An expectation value from energy bounds for a linear rotor in an axial field

(a) A linear rotor has H = L² + V with V = −4 cos θ + cos²θ, in units of its rotational constant. E₀ is its lowest energy with L_z = 1. Enclose ⟨cos θ⟩₀, the average in the eigenstate of energy E₀.
(b) As in (a), with V = −4 cos θ + 10 cos²θ.

Bounds are rounded outwards (lower ones down, upper ones up). Gaps and percentages come from the rounded numbers as printed.

(a) Writing ψ = f(θ) sin θ e^(iϕ) turns H into −∇² + V on f, where ∇²f = f″ + 3f′ cot θ, with weight sin³θ, and V gains the constant 2. With c = cos θ ∈ [−1, 1] and the constant 2 included, V = c² − 4c + 2.

If H + λO ≥ e, then E₀ + λ⟨O⟩₀ ≥ e. With an upper bound on E₀, each sign of λ bounds ⟨O⟩₀ from one side. Here O = c. Take f = 1 + 7c/8 + c²/4, so that f′ = (−c/2 − 7/8) sin θ. Averaging over the normalized measure, ⟨cⁿ⁺²⟩/⟨cⁿ⟩ = (n + 1)/(n + 5) and odd moments vanish, so ⟨c²⟩ = 1/5, ⟨c⁴⟩ = 3/35 and ⟨c⁶⟩ = 1/21. Then
  norm = ⟨c⁴/16 + 7c³/16 + 81c²/64 + 7c/4 + 1⟩ = 3/560 + 81/320 + 1 = 2819/2240
  kinetic = ⟨−c⁴/4 − 7c³/8 − 33c²/64 + 7c/8 + 49/64⟩ = −3/140 − 33/320 + 49/64 = 359/560
  potential = ⟨c⁶/16 + 3c⁵/16 − 23c⁴/64 − 39c³/16 − 111c²/32 − c/2 + 2⟩ = 1/336 − 69/2240 − 111/160 + 2 = 8591/6720
and E₀ ≤ (359/560 + 8591/6720)/(2819/2240) = 12899/8457 < 1.526. That decimal is used below.

For real W(θ), integrating ‖f′ + Wf‖² by parts gives H = A†A + U, with A = d/dθ + W and U = V + div W − W², where div W = W′ + 3W cot θ. As A†A ≥ 0, H ≥ inf U, and a number lies under U if the difference can be written with no negative term.

With λ = 2/3, V becomes c² − 10c/3 + 2. For W = (37/50 − 47c/200) sin θ,
  div W = −47c²/40 + 74c/25 + 47/200 and W² = −2209c⁴/40000 + 1739c³/5000 − 3939c²/8000 − 1739c/5000 + 1369/2500
  U = 2209c⁴/40000 − 1739c³/5000 + 2539c²/8000 − 383c/15000 + 8437/5000
  U − 253/150 = (1 − c)[(2883/13750)(c − 11/186)² + c²(36477/440000 − 2209c/40000)] ≥ 0
so H + (2/3)O ≥ 253/150 > 1.686. Hence ⟨O⟩₀ ≥ (253/150 − 1.526)/(2/3) = 241/1000 = 0.241.

With λ = −2/3, V becomes c² − 14c/3 + 2. For W = (1 − 4c/15) sin θ,
  div W = −4c²/3 + 4c + 4/15 and W² = −16c⁴/225 + 8c³/15 − 209c²/225 − 8c/15 + 1
  U = 16c⁴/225 − 8c³/15 + 134c²/225 − 2c/15 + 19/15
  U − 5/4 = (c − 1/8)²[(1 − c)(4/9 − 16c/225) + 19/900] + (541/57600 − 2c/225) ≥ 0
so H − (2/3)O ≥ 5/4 = 1.25. Hence ⟨O⟩₀ ≤ (5/4 − 1.526)/(−2/3) = 207/500 = 0.414.

So 0.241 ≤ ⟨cos θ⟩₀ ≤ 0.414, a gap of 45% of the observable's standard deviation (0.386). Numerically (uncertified) ⟨cos θ⟩₀ ≈ 0.3135. On the same scale the lower bound misses it by 19%, and the upper by 26%.

(b) With c = cos θ ∈ [−1, 1] and the constant 2 included, V = 10c² − 4c + 2.

Take f = 1 + c/2 − c²/2, so that f′ = (c − 1/2) sin θ. Averaging over the normalized measure, ⟨cⁿ⁺²⟩/⟨cⁿ⟩ = (n + 1)/(n + 5) and odd moments vanish, so ⟨c²⟩ = 1/5, ⟨c⁴⟩ = 3/35 and ⟨c⁶⟩ = 1/21. Then
  norm = ⟨c⁴/4 − c³/2 − 3c²/4 + c + 1⟩ = 3/140 − 3/20 + 1 = 61/70
  kinetic = ⟨−c⁴ + c³ + 3c²/4 − c + 1/4⟩ = −3/35 + 3/20 + 1/4 = 11/35
  potential = ⟨5c⁶/2 − 6c⁵ − 5c⁴ + 12c³ + 9c²/2 − 2c + 2⟩ = 5/42 − 3/7 + 9/10 + 2 = 272/105
and E₀ ≤ (11/35 + 272/105)/(61/70) = 10/3 < 3.334.

With λ = 2, V becomes 10c² − 2c + 2. For W = (7/24 − 19c/12) sin θ,
  div W = −95c²/12 + 7c/6 + 19/12 and W² = −361c⁴/144 + 133c³/144 + 155c²/64 − 133c/144 + 49/576
  U = 361c⁴/144 − 133c³/144 − 65c²/192 + 13c/144 + 2015/576
  U − 52/15 = (361/144)(c² − 7c/38 − 1/10)² + 7c²/90 + (47/7200 − c/480) ≥ 0
so H + 2O ≥ 52/15 > 3.466. Hence ⟨O⟩₀ ≥ (52/15 − 10/3)/2 = 1/15 > 0.066.

With λ = −2, V becomes 10c² − 6c + 2. For W = (17/20 − 61c/40) sin θ,
  div W = −61c²/8 + 17c/5 + 61/40 and W² = −3721c⁴/1600 + 1037c³/400 + 513c²/320 − 1037c/400 + 289/400
  U = 3721c⁴/1600 − 1037c³/400 + 247c²/320 − 3c/400 + 1121/400
  U − 14/5 = (3721/1600)c²(c − 34/61)² + (9/1600)(c − 2/3)² + 7c²/160 ≥ 0
so H − 2O ≥ 14/5 = 2.8. Hence ⟨O⟩₀ ≤ (14/5 − 10/3)/(−2) = 4/15 < 0.267.

So 0.066 ≤ ⟨cos θ⟩₀ ≤ 0.267, a gap of 56% of the observable's standard deviation (0.360). Numerically (uncertified) ⟨cos θ⟩₀ ≈ 0.1698. On the same scale the lower bound misses it by 29%, and the upper by 27%.